Ground state of 5 particles with the Coulomb repulsion 1/r on a cone

5 identical classical particles lie on the cone z = ρ, ρ ≤ 1 (ρ is the distance from the z axis). Each of the 10 pairs adds v = 1/r, with r the straight-line distance. Enclose the lowest energy E₀ over all configurations.

Bounds, including the cost of any other n, are rounded outwards (lower ones down, upper ones up). Gaps come from the printed bounds.

The tangent in r² at r = 1.58 gives v ≥ 0.94936 − 0.12677r² (rounded outwards). All points lie in a ball of squared radius 1, so Σ_pairs r² ≤ 25, and E₀ ≥ 6.324. A regular 5-gon at ρ = 1 has the distances 1.176, 1.902. Unrounded, they give v = 0.8507, 0.5257, so E₀ ≤ 6.882.

The best of 600 numerical descents (point group C4v), with its particles grouped by place on the meridian, and with distances and energies from the unrounded positions:
particles | ρ | z | azimuths φ (°) | nearest r | Σv within
1 | 0 | 0 | – | 1.414 | 0
4 | 1 | 1 | 0 90 180 270 | 1.414 | 3.8284271
Pairs between rows add 2.8284271. The total, verified and rounded up, gives E₀ ≤ 6.656855.

Let K(x, x′) = Σ_m K_m(s, s′) cos m(φ − φ′), s being the place on the meridian. If each K_m is a positive semidefinite form in a few functions of s, then Σ_ij K, with i = j included, is a sum of squares. Subtracting it and sharing the one-body terms among the pairs gives E₀ ≥ 10 min [v − 2K(x, x′) + W(x) + W(x′)] with W = −K(x, x)/4. With functions adapted to the trial configuration above, a semidefinite program picks K at sampled positions, and the minimum is then bounded rigorously on small cells that cover all positions. Its dual, the relaxed optimum, is a pair distribution that no configuration need have. The table gives its (uncertified) particle count and mean z in zones cut midway between the rows above, omitting zones with under 0.01 and merging neighbours whose means nearly coincide. Gaps are relative to 5a|v′(a)| = 3.55, with a = 1.41 the median nearest distance.
functions for m = 0, 1, … | relaxed optimum | lower bound | gap | seconds
2 1 | 5 at 1 | 6.323 | 9.4% | 4.3
3 2 1 | 1 at ≈0, 4 at 1 | 6.656812 | 0.0012% | 4.3

A harmonic costs nothing on a thin ring where its own sum vanishes. On the trial's largest row, the unrounded angles give Σ_ij cos m(φ − φ′) = 0 for m = 1 to 2. Most of the best kernel's gap of 4.3×10⁻⁵ is lost in passing from sampled positions to whole cells.

The number n of particles with z < 0.5 is 1 in the trial and 1 in the best kernel's relaxed optimum. Once n is fixed, pairs with two, one or no particles there can have separate minima. For n = 1 a new kernel gives 4 × 0.687980877 + 6 × 0.650814982 ≥ 6.656813. One more kernel is made for n = 0 and one for n = 2 to 5 together (13 s in all), and each n takes the best bound from any kernel, the earlier ones included:
n | E, at least
0 | 6.765214
1 | 6.656813
2 | 7.642496
3 | 8.629687
4 to 5 | 9.833969
Every ground state thus has n = 1, and any other n costs at least 0.1 more. In all, 6.656813 ≤ E₀ ≤ 6.656855, a gap of 0.0012% against the tangent's 9.4%.